Searching for the best lower bound from a fixed number of operators: two C–C π bonds of cis-hex-3-ene-1,5-diyne with its C5–C6 bond stretched to 2.25 Å

cis-hex-3-ene-1,5-diyne (C₆H₄, SMILES C#C/C=C\C#C, with its heavy atoms numbered from the left), with its C5–C6 bond stretched from 1.20 to 2.25 Å. It lies in the xy plane. We keep 4 electrons in 4 localized RHF/6-31G orbitals, and freeze the other 36. Filled in the mean field: 1 = πz(C5–C6), 2 = π(C5–C6). Empty: 3 = πz*(C5–C6), 4 = π*(C5–C6).

Let a_p and b_p remove an up and a down electron from orbital p, and E_pq = a_p†a_q + b_p†b_q. Then H = Σ h_pq E_pq + ½ Σ (pq|rs) (E_pq E_rs − δ_qr E_ps) is defined by these rounded integrals, with h_pq = h_qp and (pq|rs) = (qp|rs) = (rs|pq). Any others are set to zero. That can drop small repulsion integrals. With that and the rounding, this H is only a model of the active space. Energies are in millihartree.
h11 = −1240, h22 = −1273, h33 = −1143, h44 = −1222, h13 = 49, h24 = 58
(11|11) = 345, (11|22) = 330, (11|33) = 351, (11|44) = 344, (22|22) = 371, (22|33) = 348, (22|44) = 392, (33|33) = 416, (33|44) = 386, (44|44) = 431
(12|12) = 13, (13|13) = 132, (14|14) = 12, (23|23) = 12, (24|24) = 167, (34|34) = 16
(11|13) = −30, (11|24) = −26, (22|13) = −10, (22|24) = −10, (33|13) = 44, (33|24) = 46, (44|13) = 13, (44|24) = 22
(12|14) = −3, (12|34) = 13, (13|24) = 124, (14|23) = 12, (23|34) = 4

E₀ is the lowest energy of this finite-basis H for 4 electrons with total spin 0. ⟨H⟩ is linear in the moments γ_pq = ⟨E_pq⟩ and Γ(pq|rs) = ⟨E_pq E_rs⟩ − δ_qr γ_ps, the spin-free one- and two-electron reduced density matrices (RDMs). As H is real, we can take the state to be real, with γ_pq = γ_qp and Γ(pq|rs) = Γ(rs|pq) = Γ(qp|sr). Minimizing ⟨H⟩ over all values of the moments that meet a chosen set of necessary conditions is a semidefinite program, and gives a lower bound (the variational 2-RDM method, or bootstrap).

Our operators are the excitations E_pq, the triplet excitations M_pq = √6 b_p†a_q, the singlet pairs S_pq = b_q a_p + b_p a_q, the triplet pairs T_pq = √6 a_q a_p, the hole pairs S† and T†, and c_p = √2 a_p and c†. The square roots only clear fractions. Averaging a state over all directions of its spin leaves γ and Γ unchanged, so we always do so, for trial states too. Then γ and Γ determine the averages of our operators' products. Normal ordering gives
⟨E_pq†E_rs⟩ = δ_pr γ_qs + Γ(qp|rs)
⟨M_pq†M_rs⟩ = 3δ_pr γ_qs − Γ(qp|rs) − 2Γ(qs|rp)
⟨S_pq†S_rs⟩ = Γ(pr|qs) + Γ(ps|qr)
⟨T_pq†T_rs⟩ = Γ(pr|qs) − Γ(ps|qr)
For holes, add 2δ_pq w_rs + 2δ_rs w_pq − δ_ps w_rq − δ_rq w_ps to each Γ(pq|rs), where w = δ − γ.

The N-representability conditions that we impose are:
- Sum rules, two for the number of electrons and one for the total spin: R = Σ γ_pp − 4, R_pq = Σ_r Γ(pq|rr) − 3γ_pq and V_pq = Σ_r Γ(pr|rq) are zero.
- Box bounds: 0 ≤ γ_pp ≤ 2, 0 ≤ Γ(pp|qq) ≤ 4, and any other γ is within ±1 and Γ within ±2.
- ⟨A†A⟩ ≥ 0 for each single operator A above.
- The square O†O has ⟨O†O⟩ ≥ 0 for every real combination O of the operators in a chosen basis, so that their moment matrix ⟨A†B⟩ is positive semidefinite. It has a block for each type of operator, and the constant 1 counts as type E. Complete blocks give the P (S, T), Q (S†, T†) and G (E, M) conditions.

This H is small enough to diagonalize, so we do that first. To make a trial state, we take the main kets of the exact lowest state, and optimize and round their amplitudes. This trial state, which we don't normalize, gives an upper bound. In its kets, pq creates the singlet pair a_p†b_q† + a_q†b_p†, and pp creates a_p†b_p†.
ψ = 20|11 22⟩ − 9|11 44⟩ − 6|22 33⟩ + 4|33 44⟩ + 3|12 34⟩ + 2|13 22⟩
Its energy is U ≈ −3168.912. The orbitals hold 1.74, 1.60, 0.26 and 0.40 electrons. By the gap we mean U minus the lower bound, and by a gain or loss a rise or fall of the lower bound. We also solve with complete blocks beforehand, and use that bound and E₀ to judge our progress and decide when to stop.

We start with the operators that come nearest to annihilating ψ, those whose ⟨A†A⟩ in ψ is under 0.5 times its average over all states with this number and spin:
Block E: E12, E13, E14, E23, E24, E33, E43, E44
Block M: all but M21, M24, M31, M32, M34, M41 and M42
Block S: S13, S23, S24, S33, S34
Block S†: S11†, S12†, S13†, S14†, S24†
Block T: T13, T24, T34
Block T†: T12†, T13†, T24†
Block c: c3, c4
Block c†: c1†, c2†
The bound is then −4442.

We may add 7 operators, and want the smallest gap. We first choose them greedily. At each step we look for single operators or small groups that would rule out the current minimizer, and shortlist them, mainly by cheap estimates that use ψ. We try each candidate by solving again, and keep the one that raises the bound most per operator. Those that we show or work through are picked afterwards: the winner, and a sample that favours large gains and violations. Choices are made before rounding, and ties or very near ties are broken arbitrarily. Gains, losses and computed bounds follow from the rounded gaps, so a very small gain or loss shows as zero. Moments, matrix entries, weights and other diagnostics are each rounded from unrounded values, so they can disagree in the last digits, or show as zero when small. Numbers are computed in floating point unless they are called proved. Proved bounds are rounded outwards, and the windows between them come from the printed numbers. By the minimizer we mean the optimal moments, taken near their analytic centre if they aren't unique.

The dual solution is a certificate: it writes ⟨H⟩ as the bound plus nonnegative terms, such as weighted squares. A term's slack is its value in ψ, so the slacks add up to the gap and show where the bound, or ψ, falls short. In a tight certificate, an operator's square can therefore have a large weight only if the operator nearly annihilates ψ. A certificate's split into squares isn't unique, so squares that we quote in different places can come from different splits. In tables, O combines the new operators, and perhaps some already in the basis, so that its square has a negative average at the minimizer.

Step 1. The gap is 1273. We try 33 candidates, and show 10.
Terms with most slack, taking at most one from each block: 248(2 + Γ(13|24)) has 434; 167(2 + Γ(24|24)) has 216.
The off-diagonal moments that lower the minimizer's energy most, relative to ψ, are Γ(13|24) = −2 (−0.25 in ψ; coefficient 248 in ⟨H⟩, counting every term with this moment), Γ(13|42) = −1.40 (0.16 in ψ; coefficient 248 in ⟨H⟩) and Γ(24|24) = −2 (−0.71 in ψ; coefficient 167 in ⟨H⟩).
add | O | ⟨O†O⟩ | in ψ | gain
1 | E13 + 0.9 E33 + 0.8 E24 − 1.2 | −3.9 | 1.7 | 4
E42 | E42 + 0.7 E13 + 0.7 E24 | −4.9 | 0.68 | 643
M24 | M24 − M44 + 0.9 M22 | −16 | 1.4 | 47
M31 | M31 − 0.8 M13 | −7.5 | 2.9 | 155
M42 | M42 − M44 | −12 | 5.0 | 64
S11 | S11 + 0.8 S33 | −5.1 | 1.8 | 155
S11, S22, S44 | S11 + S22 + 0.8 S44 | −18 | 4.6 | 468
S12 | S12 + 0.8 S34 | −5.5 | 0.84 | 85
S33† | S33† + 0.8 S11† | −5.1 | 1.8 | 145
S34† | S34† + 0.9 S12† | −6.1 | 0.77 | 83
We keep E42, which moves an electron from π(C5–C6) to π*(C5–C6).

Step 2. The gap is 630. We try 34 candidates.
Terms with most slack: 132(2 + Γ(13|13)) has 193; the square of E13 + 0.81 E42 + 0.65 E24 + 0.28 E33 + … with weight 147 has 70; 26(2 + Γ(12|43)) has 44.
Off the diagonal, the energy is lowered most by Γ(13|24) = −1.84 (−0.25 in ψ; coefficient 248 in ⟨H⟩), Γ(13|13) = −2 (−0.54 in ψ; coefficient 132 in ⟨H⟩) and Γ(13|42) = −0.53 (0.16 in ψ; coefficient 248 in ⟨H⟩).
As a check, we then solve for each operator not yet in block E, with these gains: the constant → 10; E11 → 15; E21 → 66; E22 → 5; E31 → 331; E32 → 67; E34 → 74; E41 → 68.
And for each not yet in block M: M21 → 67; M24 → 52; M31 → 204; M32 → 120; M34 → 75; M41 → 125; M42 → 43.
And for each not yet in block S: S11 → 208; S12 → 87; S14 → 58; S22 → 16; S44 → 29.
And for each not yet in block S†: S22† → 30; S23† → 57; S33† → 201; S34† → 82; S44† → 18.
And for each not yet in block T: T12 → 0; T14 → 5; T23 → 0.
And for each not yet in block T†: T14† → 0; T23† → 5; T34† → 0.
The same check in blocks c and c† gives only gains that round to zero.
The best of these is also the best of our candidates. We keep E31, which moves an electron from πz(C5–C6) to πz*(C5–C6). To see why E13 and E31 go together, note that E13|22 33⟩ = E31|11 22⟩. These kets have amplitudes −6 and 20 in ψ, so they cancel in E13 + 0.3 E31. Its square averages to 0.070 in ψ, against 0.24 for E13 alone. The new certificate has E31 in the square of E13 + 0.94 E24 + 0.77 E31 + 0.64 E42 + …, with weight 85, and its cross terms with E31 supply all of the coefficient 132 of Γ(13|13) in ⟨H⟩.

Step 3. The gap is 298.6. We try 36 candidates.
Off the diagonal, the energy is lowered most by Γ(13|24) = −0.80 (−0.25 in ψ; coefficient 248 in ⟨H⟩), Γ(11|24) = 2 (−0.02 in ψ; coefficient −52 in ⟨H⟩), Γ(13|13) = −1.05 (−0.54 in ψ; coefficient 132 in ⟨H⟩) and Γ(24|24) = −1.10 (−0.71 in ψ; coefficient 167 in ⟨H⟩).
As a check, we then solve for each operator not yet in block E, with these gains: the constant → 56.2; E11 → 56.5; E21 → 66.1; E22 → 54.3; E32 → 68.4; E34 → 71.5; E41 → 70.6.
And for each not yet in block M: M21 → 22.1; M24 → 51.5; M31 → 31.5; M32 → 48.4; M34 → 26.7; M41 → 48.7; M42 → 58.4.
And for each not yet in block S: S11 → 31.2; S12 → 50.6; S14 → 21.4; S22 → 30.6; S44 → 40.8.
And for each not yet in block S†: S22† → 35.2; S23† → 21.7; S33† → 30.4; S34† → 49.0; S44† → 31.3.
And for each not yet in block T: T12 → 1.0; T14 → 0.0; T23 → 0.0.
And for each not yet in block T†: T14† → 0.0; T23† → 0.0; T34† → 1.0.
And for each not yet in block c: c1 → 1.9; c2 → 0.3.
And for each not yet in block c†: c3† → 1.9; c4† → 0.3.
The best of these is also the best of our candidates. We keep E34, which moves an electron from π*(C5–C6) to πz*(C5–C6). Note that E12|12 34⟩ = 2 E34|11 44⟩. These kets have amplitudes 3 and −9 in ψ, so they cancel in E12 + 0.67 E34. Its square averages to 0.027 in ψ, against 0.26 for E12 alone. The new certificate has E34 in the square of E34 + 0.83 E12 + 0.51 E43 + …, with weight 16, and its cross terms with E34 supply all of the coefficient 26 of Γ(12|43) in ⟨H⟩.

Step 4. The gap is 227.1. We try 34 candidates, and show 7.
The minimizer has Γ(23|23) = −2 (0.00 in ψ; coefficient 12 in ⟨H⟩), Γ(22|22) = 1.08 and Γ(33|33) = 0.19. For O = S33 + 0.8 S22,
⟨O†O⟩ = 2Γ(33|33) + 1.28Γ(22|22) + 3.2Γ(23|23) = 0.38 + 1.38 − 6.40 = −4.64, against 2.3 in ψ.
Adding S22 would constrain Γ(23|23), whose box-bound term has slack 24. It gains 32.0.
Other candidates:
add | O | ⟨O†O⟩ | in ψ | gain
E11 | E13 − 0.8 E11 + 0.7 E42 | −3.5 | 2.5 | 63.6
E32 | E23 + 0.8 E32 | −2.5 | 1.0 | 74.7
E41 | E23 + 0.8 E41 | −2.5 | 0.60 | 75.8
M32 | M23 − 0.8 M32 | −7.3 | 3.0 | 52.5
M41 | M14 − 0.8 M41 | −7.3 | 3.0 | 58.1
T12 | T34 − 0.3 T12 | −0.28 | 0.54 | 4.7
We keep E41, which moves an electron from πz(C5–C6) to π*(C5–C6).

Steps 5 to 7, showing only what we keep:
step | gap | add | O | ⟨O†O⟩ | in ψ | gain
5 | 151.3 | E11 | E24 − 0.8 E11 + 0.8 E42 | −3.8 | 2.5 | 51.0
6 | 100.3 | E32 | E23 + 0.7 E32 | −1.7 | 0.79 | 26.4
7 | 73.9 | E21 | E12 + E21 | −3.7 | 0.67 | 26.2

With 7 operators added, the bound is −3216.6 and the gap is 47.7.

Later choices can make earlier ones redundant, so we next try swaps. We take out each of the added operators in turn, try up to 20 likely others in its place, and list the best of them. For up to seven rounds we make the best swap, unless it gains very little. After the first round, a table may show only the best swap and a random sample of the others.

Swap 1. The gap is 47.7.
Terms with most slack: the square of E24 + 0.92 E13 + 0.7 E42 + 0.56 E31 + … with weight 113 has 18; the square of S22† with weight 6.9 has 5; the square of S33 + 0.14 S13 + 0.03 S24 with weight 12 has 3.9.
take out | gap without it | put in | gap then
E11 | 99.8 | 1 | 50.4
E21 | 73.9 | S22† | 48.0
E31 | 415 | S11 | 203.3
E32 | 73.9 | M32 | 49.4
E34 | 79.8 | S44 | 47.7
E41 | 73.8 | M41 | 49.6
E42 | 559 | M41 | 451
These swaps would gain very little, if anything, so we stop.

A greedy search favours the blocks that it has already opened. So for each block that lacks more than 4 operators at the start, we also try filling it first, and using the others only once it stops gaining. In both stages we undo any last steps that gain little per operator. These are the operators picked, with the gap after each:
Block E first: we end with the same operators as the greedy search.
Block M first: M31 → 1118; M32 → 959; M24 and M42 → 712; M34 → 654; M21 → 625; M41 → 601.
Block S first: S11, S22 and S44 → 805; S12 → 720; S14 → 642; E42 → 172.8; E31 → 39.4.
Block S† first: S22†, S33† and S44† → 802; S34† → 718; S23† → 645; E42 → 174.8; E31 → 42.2.
We also try a beam search, with a tighter shortlist. It extends each basis by only its most promising candidates, and keeps the best four such bases of each size, counting those with equal gaps as one. It picks these, with the gap after each: E42 → 630; E31 → 298.6; E41 → 228.0; E21 → 156.9; S22 and S44 → 67.7; E11 → 38.0.

We can also work downwards, by completing blocks and then repeatedly dropping the new operators that the certificate needs least, until few enough are left:
blocks completed | new operators | gap with them all | left after pruning | gap
E | 9 | 46.9 | 1, E11, E22, E31, E34, E41, E42 | 98.3
all | 36 | 12.98 | E21, E31, E42, S22†, S33†, S34†, S44† | 42.2

The best choice that we kept is E11, E21, E31, E41, E42, S22 and S44, with a gap of 38.0 against the greedy 47.7. It has 5 operators in common with the greedy choice.

Completing every block, which gives all of P, Q and G, would leave a gap of 12.98. Adding the T1 and T2 conditions as well, ⟨O†O + OO†⟩ ≥ 0 for every cubic O, would leave 5.98.

For a proof in whole numbers, we take the conditions that we chose, and leave out operators or split blocks wherever that loses little. We then search for whole numbers near their sum-of-squares certificate for 2⟨H⟩, by lattice reduction and simulated annealing. Each Gram matrix Z below is given by its lower triangle. It is positive semidefinite, since in Gaussian elimination every pivot is positive, and so Σ Z_AB ⟨A†B⟩ ≥ 0.

E24: 265
E13: 167 231
E31: 132 132 85
E42: 143 116 81 83
E33: 80 64 45 46 27
E44: 33 27 19 19 11 5
E11: −10 −19 −10 −8 −4 −2 2
Pivots: 265, 126, 0.30, 0.25, 1.3, 0.34, 0.11

E43: 55
E23: 8 51
E14: −2 22 23
E21: 26 1 −5 18
E12: 24 0 −5 13 12
E41: 1 24 12 −1 −1 12
Pivots: 55, 50, 13, 4.9, 0.61, 0.04

S33: 22
S44: 8 22
S24: 4 13 9
S22: 6 12 7 7
S13: 0 1 2 0 4
Pivots: 22, 19, 1.3, 0.31, 1.7

S11†: 22
S13†: −5 3
Pivots: 22, 1.9

Single squares, with |O|² = O†O: 11|M23|² + 25|T13†|² + 30|T24†|²
Sum rules: −1501 R + 310 R11 − 40 R13 + 350 R22 − 68 R24 + 368 R33 + 382 R44 − 11 V11 − 2 V13 + 7 V22 − 23 V33
Subtract the averages of all these from 2⟨H⟩. For example, these coefficients of 2⟨H⟩ split as follows:
γ13: 196 = 56 (E) + 20 (S†) + 120 (sum rules)
Γ(11|13): −120 = −58 (E) − 20 (S†) − 42 (sum rules)
Γ(12|21): 26 = 30 (E) − 4 (sum rules)
Γ(12|43): 52 = 52 (E)
Γ(13|13): 264 = 264 (E)
Γ(13|24): 496 = 496 (E)
Γ(13|42): 496 = 496 (E)
Γ(24|24): 334 = 286 (E) + 48 (S)
The remainder is −6428 + 13Γ(22|44), which by the box bounds is at least −6428.
So E₀ ≥ −6428/2. The computed bound was −3206.9, so this shorter proof gives up 7.1.

With the trial state, we have proved −3214.0 ≤ E₀ ≤ −3168.9, a window of 45.1. Our earlier diagonalization gave E₀ ≈ −3170.0, so the lower bound is off by 44.0 and the upper by 1.1.